Ground-state bootstrap of a circuit of five Josephson junctions on four islands

Superconducting islands 1, 2, 3 and 4 and the ground, 0, are joined by the junctions 1–0, 1–3, 2–0, 2–3 (area 0.5, flux phase π) and 2–4. A junction of the default area, 1, has capacitance C and Josephson energy 2, in units of e²/2C. A further capacitance C joins 1–4. H = 4nᵀc⁻¹n + V, where c is the capacitance matrix in units of C, nⱼ = −i ∂/∂φⱼ counts Cooper pairs, with no cut-off, and
  V = −2 cos φ₁ − 2 cos φ₂ − 2 cos(φ₁ − φ₃) − 2 cos(φ₂ − φ₄) + cos(φ₂ − φ₃).
Bound the ground energy E₀ on both sides.

Bounds, including derived ones, are rounded outwards (lower ones down, upper ones up). Gaps and growth factors come from the printed numbers.

Here c = [3, 0, −1, −1; 0, 2.5, −0.5, −1; −1, −0.5, 1.5, 0; −1, −1, 0, 2], so the charging energy is 2.75n₁² + 2.5n₁n₂ + 4.5n₁n₃ + 4n₁n₄ + 2.75n₂² + 3.5n₂n₃ + 4n₂n₄ + 4.75n₃² + 4n₃n₄ + 4n₄². The ground state is invariant under (φ₁, φ₂, φ₃, φ₄) → (−φ₁, −φ₂, −φ₃, −φ₄). For an angle θ, write i[H, θ] = 2κm with [θ, m] = i, and V′ = i[m, V]. The stationarity of m sin tθ is the recursion 2κt⟨m cos tθ m⟩ = ⟨V′ sin tθ⟩ − ½κt³⟨cos tθ⟩. For instance, at t = 1:
  θ = φ₁: κ = 2.75, m = (11n₁ + 5n₂ + 9n₃ + 8n₄)/11, V′ = (22 sin φ₁ + 10 sin φ₂ + 4 sin(φ₁ − φ₃) − 6 sin(φ₂ − φ₄) + 4 sin(φ₂ − φ₃))/11
    ⟨m cos θ m⟩ = (88 − 121⟨cos φ₁⟩ + 16⟨cos φ₃⟩ − 88⟨cos 2φ₁⟩ − 40⟨cos(φ₁ + φ₂)⟩ + 40⟨cos(φ₁ − φ₂)⟩ − 16⟨cos(2φ₁ − φ₃)⟩ + 24⟨cos(φ₁ + φ₂ − φ₄)⟩ − 16⟨cos(φ₁ + φ₂ − φ₃)⟩ + 16⟨cos(φ₁ − φ₂ + φ₃)⟩ − 24⟨cos(φ₁ − φ₂ + φ₄)⟩)/484
  θ = φ₁ − φ₃: κ = 3, m = (n₁ − n₂ − 5n₃)/6, V′ = (sin φ₁ − sin φ₂ + 6 sin(φ₁ − φ₃) − sin(φ₂ − φ₄) − 2 sin(φ₂ − φ₃))/3
    ⟨m cos θ m⟩ = (6 + ⟨cos φ₃⟩ − 9⟨cos(φ₁ − φ₃)⟩ − 2⟨cos(φ₁ − φ₂)⟩ − ⟨cos(2φ₁ − φ₃)⟩ + ⟨cos(φ₁ + φ₂ − φ₃)⟩ − ⟨cos(φ₁ − φ₂ − φ₃)⟩ − 6⟨cos(2φ₁ − 2φ₃)⟩ + ⟨cos(φ₁ + φ₂ − φ₃ − φ₄)⟩ + 2⟨cos(φ₁ + φ₂ − 2φ₃)⟩ − ⟨cos(φ₁ − φ₂ − φ₃ + φ₄)⟩)/36

For a real periodic F, H is the local energy ε = (H exp F)/exp F plus a positive form in the operators ∂ⱼ − ∂ⱼF. Take
  F = 0.42 cos φ₁ + 0.42 cos φ₂ + 0.42 cos(φ₁ − φ₃) + 0.42 cos(φ₂ − φ₄) − 0.13 cos(φ₂ − φ₃)
  ∂₁F = −0.42 sin φ₁ − 0.42 sin(φ₁ − φ₃)
  ∂₂F = −0.42 sin φ₂ − 0.42 sin(φ₂ − φ₄) + 0.13 sin(φ₂ − φ₃)
  ∂₃F = 0.42 sin(φ₁ − φ₃) − 0.13 sin(φ₂ − φ₃)
  ∂₄F = 0.42 sin(φ₂ − φ₄)
  ε = −1.02605 − 0.845 cos φ₁ − 0.845 cos φ₂ − 0.0336 cos φ₃ − 0.1323 cos φ₄ + 0.24255 cos 2φ₁ + 0.2205 cos(φ₁ + φ₂) − 0.74 cos(φ₁ − φ₃) − 0.1113 cos(φ₁ − φ₂) + 0.24255 cos 2φ₂ − 0.845 cos(φ₂ − φ₄) + 0.48 cos(φ₂ − φ₃) + 0.0546 cos(φ₃ − φ₄) + 0.0882 cos(2φ₁ − φ₃) − 0.1323 cos(φ₁ + φ₂ − φ₄) − 0.0336 cos(φ₁ + φ₂ − φ₃) − 0.0546 cos(φ₁ − φ₂ + φ₃) + 0.1323 cos(φ₁ − φ₂ + φ₄) + 0.0882 cos(φ₁ − φ₂ − φ₃) + 0.1323 cos(2φ₂ − φ₄) − 0.0546 cos(2φ₂ − φ₃) + 0.2646 cos(2φ₁ − 2φ₃) − 0.0882 cos(φ₁ + φ₂ − φ₃ − φ₄) − 0.1092 cos(φ₁ + φ₂ − 2φ₃) + 0.0882 cos(φ₁ − φ₂ − φ₃ + φ₄) + 0.24255 cos(2φ₂ − 2φ₄) − 0.0546 cos(2φ₂ − φ₃ − φ₄) + 0.0338 cos(2φ₂ − 2φ₃)
A sum of squares proves ε ≥ −3.5, so E₀ ≥ −3.5.

At level L, an operator O combines products of up to L of V's exponentials, and of up to L − 1 with one nⱼ. Every state has ⟨O†O⟩ ≥ 0, and the ground state is stationary and has ⟨O†[H, O]⟩ ≥ 0 too. The least and greatest ⟨H⟩ that they allow bound E₀, by exactly checked semidefinite duals. The gap is from the lower bound to the best trial energy, relative to the energy gained from V, −E₀ ≈ 2.36.

L | operators | lower, from ⟨O†O⟩ alone | lower | upper | gap | seconds
1 | 15 | −3.17 | −2.80 | none | 0.19 | 0.1
2 | 99 | −2.434 | −2.381 | 0.40 | 0.0081 | 88

Trial states give E₀ ≤ −1.40 (a product state) and E₀ ≤ −2.362 (all |nⱼ| ≤ 6). With constraints left out at level 2:

restriction | lower | distance from the best trial energy grows by
no exponential multiplies an nⱼ | −2.457 | ×5.0
⟨O†[H, O]⟩ ≥ 0 only at level 1, stationarity kept | −2.429 | ×3.5
no new operator uses φ₁ | −2.453 | ×4.8

The constraints bound other means too. The last two columns are uncertified.

mean of | certified at level 2, with ⟨H⟩ ≤ the trial energy | an optimum of ⟨O†O⟩ ≥ 0 at level 1 | product state
cos φ₁ | [0.451, 0.552] | 0.56 | 0.56
cos(φ₁ − φ₃) | [0.395, 0.493] | 0.51 | 0.062

With a flux phase of 0 on junction 2–3 instead, level 2 and a trial state put E₀ in [−2.865, −2.827], lower by at least 0.446. Second-order perturbation theory gives −2.973, which is provably too low. The harmonic approximation min V + ½Σω, with min V ≈ −7.196 and ω ≈ 1.71, 2.98, 3.72, 3.85, gives −1.066, which is provably too high.